The ground-state spin of Fe₁₀ as a strip of 8 edge-sharing triangles

All 10 sites are Fe³⁺ (s = 5/2). H = Σ J Sᵢ·Sⱼ over 17 bonds (model values, cm⁻¹):
J = 40 on 1–3, 2–4, 3–5, 4–6, 5–7, 6–8, 7–9, 8–10
J = 30 on 1–2, 2–3, 3–4, 4–5, 5–6, 6–7, 7–8, 8–9, 9–10
Without diagonalizing, which total spin from 0 to 25 has the least energy E(S)? M is the total Sᶻ.

Bounds are rounded outwards (lower ones down, upper ones up). Differences and the percentage come from the printed bounds.

Lieb–Mattis fails on the loop 1–2–3–1, with its 3 antiferromagnetic bonds. A best collinear state turns 2, 3, 6, 7, 10 down and frustrates 2–3, 4–5, 6–7, 8–9, for an energy −3687.5 + 2×750 = −2187.5 and |M| = 0.

S(A) sums the spins on the sites A, and a ⊗ b → c gives the sizes of two spins and of their sum. In a coupled state Sᵢ acts as gᵢS(A) (projection theorem), with g = 1 at first. Joining A to B adds the energy K times the product S(A)·S(B), where K = Σ J gᵢgⱼ over the bonds between them:
  Align S(1,4) to 5: g = 1/2.
  Align S(3,6) to 5: g = 1/2.
  Align S(5,8) to 5: g = 1/2.
  Align S(7,10) to 5: g = 1/2.
  S(1,4) with S₂, 5 ⊗ 5/2 → 5/2: product (8.75 − 30 − 8.75)/2 = −15, K = 30×(1/2) + 40×(1/2) = 35, energy −525; g scales by (30 − 15)/8.75 = 12/7 and −5/7.
  S(1,2,4) with S(3,6), 5/2 ⊗ 5 → 5/2: product (8.75 − 8.75 − 30)/2 = −15, K = 2×40×(1/2)×(6/7) + 30×(−5/7)×(1/2) + 30×(1/2)×(6/7) = 255/7, energy −3825/7; g scales by (8.75 − 15)/8.75 = −5/7 and 12/7.
  S(1,2,3,4,6) with S(5,8), 5/2 ⊗ 5 → 5/2: product (8.75 − 8.75 − 30)/2 = −15, K = 2×40×(1/2)×(6/7) + 30×(−30/49)×(1/2) + 30×(1/2)×(6/7) = 1860/49, energy −27900/49; g scales by (8.75 − 15)/8.75 = −5/7 and 12/7.
  S(7,10) with S₉, 5 ⊗ 5/2 → 5/2: product (8.75 − 30 − 8.75)/2 = −15, K = 40×(1/2) + 30×(1/2) = 35, energy −525; g scales by (30 − 15)/8.75 = 12/7 and −5/7.
  S(1…6,8) with S(7,9,10), 5/2 ⊗ 5/2 → 0: product (0 − 8.75 − 8.75)/2 = −8.75, K = 2×40×(6/7)×(6/7) + 30×(−30/49)×(6/7) + 30×(6/7)×(6/7) + 30×(−5/7)×(6/7) = 16020/343, energy −20025/49.
So min E ≤ −2×525 − 3825/7 − 27900/49 − 20025/49 < −2574.4, with S = 0. A matrix-product state certifies E(0) ≤ −2645.1. Any sector with a lower bound above that is out.

Split H − 185M into solvable pieces, whose minima add up to a lower bound. M′ is a piece's own M:
  14 S₁·S₂ − 56M′ is least at 5/2 ⊗ 5/2 → 3: 14×(−2.75) − 56×3 = −206.5; likewise S₉·S₁₀
  20 S₁·S₃ − 51M′ is least at 5/2 ⊗ 5/2 → 2: 20×(−5.75) − 51×2 = −217; likewise S₈·S₁₀
  26 S₂·S₄ − 52M′ is least at 5/2 ⊗ 5/2 → 1: 26×(−7.75) − 52×1 = −253.5; likewise S₇·S₉
  20 S₃·S₅ − 19M′ is least at 5/2 ⊗ 5/2 → 0: 20×(−8.75) − 19×0 = −175; likewise S₆·S₈
  26 S₄·S₆ − 52M′ is least at 5/2 ⊗ 5/2 → 1: 26×(−7.75) − 52×1 = −253.5; likewise S₅·S₇
  2 S₅·S₆ − 4M′ is least at 5/2 ⊗ 5/2 → 1: 2×(−7.75) − 4×1 = −19.5
  4 S₃·S(1,5) − 14M′ is least at 5/2 ⊗ 5 → 5/2: 4×(−15) − 14×(5/2) = −95; likewise S₈·S(6,10)
  8 S(1,2,3)² − 56M′ is least at spin 5/2: 8×8.75 − 56×(5/2) = −70; likewise S(8,9,10)²
  7 S(2,3,4)² − 21M′ is least at spin 1/2: 7×0.75 − 21×(1/2) = −5.25; likewise S(7,8,9)²
  8 S(3,4,5)² − 24M′ is least at spin 1/2: 8×0.75 − 24×(1/2) = −6; likewise S(6,7,8)²
  7 S(4,5,6)² − 36M′ is least at spin 5/2: 7×8.75 − 36×(5/2) = −28.75; likewise S(5,6,7)²
Bonds in several pieces get their full J: 16 + 14 = 30 on 1–2, 2–3, 3–4, 4–5; 20 + 16 + 4 = 40 on 1–3, 3–5; 26 + 14 = 40 on 2–4, 4–6; 2×14 + 2 = 30 on 5–6 (and bonds equivalent by symmetry). The pieces' fields total 2×56 + 51 + 14 = 177 on 1, 10; 2×56 + 52 + 21 = 185 on 2, 9; 56 + 51 + 24 + 21 + 19 + 14 = 185 on 3, 8; 2×52 + 36 + 24 + 21 = 185 on 4, 7; 52 + 2×36 + 24 + 19 + 14 + 4 = 185 on 5, 6. The field missing on single spins costs at most 2×8×(5/2) = 40. Subtract the squares' s(s+1) terms, 1575. The sum is −2×206.5 − 2×217 − 2×253.5 − 2×175 − 2×253.5 − 19.5 − 2×95 − 2×70 − 2×5.25 − 2×6 − 2×28.75 − 40 − 1575 = −4255.5, so at M = S, E(S) ≥ −4255.5 + 185S. That reaches −2645.1 at S ≈ 8.70, and excludes S ≥ 9.

A moment bound minimizes ⟨H⟩ requiring only ⟨O†O⟩ ≥ 0 for spin polynomials O of a given degree (at degree 3, scalars and vectors on connected sites), and that S² acts as S(S+1) in the moments used. Optimality adds two facts about a sector's lowest state: ⟨[H, Sᵢ·Sⱼ×Sₖ]⟩ = 0, and ⟨[O, [H, O]]⟩ ≥ 0 for O = Σ c Sᵢ·Sⱼ. Certified bounds on E(S) (costs are for S = 0), with a dash where one wasn't run:
S | multiplets | degree 1 (25 moments, <0.1 s) ≥ | degree 2 (560, 0.5 s) ≥ | + optimality (560, 0.9 s) ≥ | + degree 3 (2793, 12 s) ≥ | trial ≤
0 | 70,146 | −3132.4 | −2669.9 | −2664.5 | −2647.7 | −2645.1
1 | 204,050 | −3135.7 | −2663.8 | −2658.1 | −2640.6 | −2635.2
2 | 319,725 | −3112.2 | −2637.6 | – | – | –
3 | 407,925 | −3069.1 | −2593.7 | – | – | –
4 | 463,155 | −3007.3 | −2532.4 | – | – | –
5 | 484,155 | −2928.3 | −2453.2 | – | – | –
6 | 473,670 | −2832.3 | −2354.8 | – | – | –
7 | 437,590 | −2718.7 | −2235.8 | – | – | –
8 | 383,670 | −2586.6 | – | – | – | –
The spins not listed are already excluded.

Degree 1 removes S = 8; degree 2 removes S = 2 to 7; optimality removes none; degree 3 removes S = 1. E(0) is enclosed to 2.6 cm⁻¹ (0.098% of 2645.1). So the ground state has S = 0, as the collinear state suggests. The lowest level of another spin lies between −2640.6 + 2645.1 = 4.5 and −2635.2 + 2647.7 = 12.5 cm⁻¹ higher.

Uncertified, symmetrized ⟨Sᵢ·Sⱼ⟩ at S = 0 in the last relaxation (trial state in brackets), for one bond of each symmetry class: −6.65 (−6.70) on 1–2, −6.50 (−6.53) on 1–3, 3.43 (3.61) on 2–3, −7.55 (−7.57) on 2–4, −4.08 (−4.21) on 3–4, −6.88 (−6.89) on 3–5, 2.03 (2.23) on 4–5, −6.57 (−6.58) on 4–6, −4.37 (−4.49) on 5–6.